Critical couplings of the tail 1/r⁵ outside a hard core, from Birman–Schwinger traces

In the continuum in three dimensions, H = −∇² − g v(r) (ħ = 1, mass ½), with v(r) = 1/r⁵ outside a hard core at r = 1, where the wavefunction vanishes. Bound states with ℓ = 0 appear at couplings g₁ < g₂ < …. Bound the first two from the sums Tₙ = Σⱼ gⱼ⁻ⁿ, then repeat for ℓ = 1 and for ℓ = 2.

Bounds are rounded outwards (lower ones down, upper ones up). Percentages come from the printed numbers.

At zero energy the decaying radial function is f/r, with f″ = −g v f and f(∞) = 1. It fits the core when the Jost function D(g) = f(1) vanishes. In f = Σ(−g)ⁿfₙ, with f₀ = 1, the step from v fₙ to fₙ₊₁ turns r^(−p) into r^(2−p)/((p − 2)(p − 1)). With D = Σ(−g)ⁿdₙ:

v f₀ = 1/r⁵
f₁ = 1/(12r³)
d₁ = 1/12 ≈ 0.08333333
v f₁ = 1/(12r⁸)
f₂ = 1/(504r⁶)
d₂ = 1/504 ≈ 0.001984127
v f₂ = 1/(504r¹¹)
f₃ = 1/(45360r⁹)
d₃ = 1/45360 ≈ 0.00002204586
v f₃ = 1/(45360r¹⁴)
f₄ = 1/(7076160r¹²)
d₄ = 1/7076160 ≈ 1.413196×10⁻⁷
d₅ = 1/1698278400, d₆ = 1/580811212800

Decimals are shown rounded, and later steps use unrounded values. D is the determinant Π(1 − g/gⱼ) of a positive kernel, so T₁ = d₁, T₂ = d₁T₁ − 2d₂, and so on by Newton's identities:

T₂ = 1/144 − 1/252 = 1/336 ≈ 0.002976190
T₃ = 1/4032 − 1/6048 + 1/15120 = 1/6720 ≈ 0.0001488095
T₄ = 1/80640 − 1/169344 + 1/544320 − 1/1769040 = 19/2446080 ≈ 7.767530×10⁻⁶
T₅ ≈ 4.088174×10⁻⁷, T₆ ≈ 2.155513×10⁻⁸

Positivity means Tₙ^(−1/n) < g₁ < Tₙ₋₁/Tₙ. By Bonferroni's inequalities, the first zero of D cut off at order n is a lower bound for odd n and an upper one for even n. A validated node count gives 18.956265 < g₁ < 18.956266, and brackets give each printed bound's relative error, from the middle of that interval.

n | Tₙ^(−1/n) | Tₙ₋₁/Tₙ | zero at order n
1 | 12.0 (37%) | none | 12.0 (37%)
2 | 18.33 (3.3%) | 28.0 (48%) | none
3 | 18.870 (0.46%) | 20.0 (5.5%) | 18.43 (2.8%)
4 | 18.942 (0.075%) | 19.16 (1.1%) | 19.006 (0.26%)
5 | 18.9537 (0.014%) | 19.000 (0.23%) | 18.9535 (0.015%)
6 | 18.95577 (0.0026%) | 18.9662 (0.052%) | 18.95638 (0.00060%)

Four traces also define a 2×2 Ritz problem, (T₁ − gT₂)(T₃ − gT₄) = (T₂ − gT₃)², or g² − 210g + 3640 = 0. Its roots G₁ ≈ 19.064 and G₂ ≈ 190.94 give g₁ ≤ 19.07, 1.8 times closer than T₃/T₄, and g₂ ≤ 191. Taking G₂⁻⁴ ≈ 7.52×10⁻¹⁰ out of T₄ raises that trace's bound from 18.94214 to g₁ ≥ 18.94260, which removes 3.3% of its error. Taking G₁⁻² ≈ 0.0027515 out of T₂ gives g₂ ≥ 66.7, which is 19% below the node count's g₂ ≈ 81.887.

For ℓ = 1, the divisor is (p − 2)(p + 1):
v f₀ = 1/r⁵
f₁ = 1/(18r³)
d₁ = 1/18 ≈ 0.05555556
v f₁ = 1/(18r⁸)
f₂ = 1/(972r⁶)
d₂ = 1/972 ≈ 0.001028807
v f₂ = 1/(972r¹¹)
f₃ = 1/(104976r⁹)
d₃ = 1/104976 ≈ 9.525987×10⁻⁶
v f₃ = 1/(104976r¹⁴)
f₄ = 1/(18895680r¹²)
d₄ = 1/18895680 ≈ 5.292215×10⁻⁸
T₂ = 1/324 − 1/486 = 1/972 ≈ 0.001028807
T₃ = 1/17496 − 1/17496 + 1/34992 = 1/34992 ≈ 0.00002857796
T₄ = 1/629856 − 1/944784 + 1/1889568 − 1/4723920 = 1/1180980 ≈ 8.467544×10⁻⁷
Then g² − 324g + 9720 = 0, so 32.966 ≤ g₁ ≤ 33.46 and, from T₂, 85 ≤ g₂ ≤ 291.

For ℓ = 2, the divisor is (p − 2)(p + 3):
v f₀ = 1/r⁵
f₁ = 1/(24r³)
d₁ = 1/24 ≈ 0.04166667
v f₁ = 1/(24r⁸)
f₂ = 1/(1584r⁶)
d₂ = 1/1584 ≈ 0.0006313131
v f₂ = 1/(1584r¹¹)
f₃ = 1/(199584r⁹)
d₃ = 1/199584 ≈ 5.010422×10⁻⁶
v f₃ = 1/(199584r¹⁴)
f₄ = 1/(40715136r¹²)
d₄ = 1/40715136 ≈ 2.456089×10⁻⁸
T₂ = 1/576 − 1/792 = 1/2112 ≈ 0.0004734848
T₃ = 1/50688 − 1/38016 + 1/66528 = 1/118272 ≈ 8.455087×10⁻⁶
T₄ = 1/2838528 − 1/3345408 + 1/4790016 − 1/10178784 = 29/176934912 ≈ 1.639021×10⁻⁷
Then g² − 462g + 20944 = 0, so 49.70 ≤ g₁ ≤ 51.0 and, from T₂, 106 ≤ g₂ ≤ 412.

In these two cases node counts give g₁ ≈ 33.034 and 49.900, and g₂ ≈ 110.74 and 142.48, so g₂/g₁ goes from 4.32 to 3.35 and 2.86. Bargmann's 1/T₁ now falls short of g₁ by 46% and 52%, and T₂^(−1/2) by 5.6% and 7.9%. Since 51.0 < 66.7, the first ℓ = 2 level binds before the second ℓ = 0 level.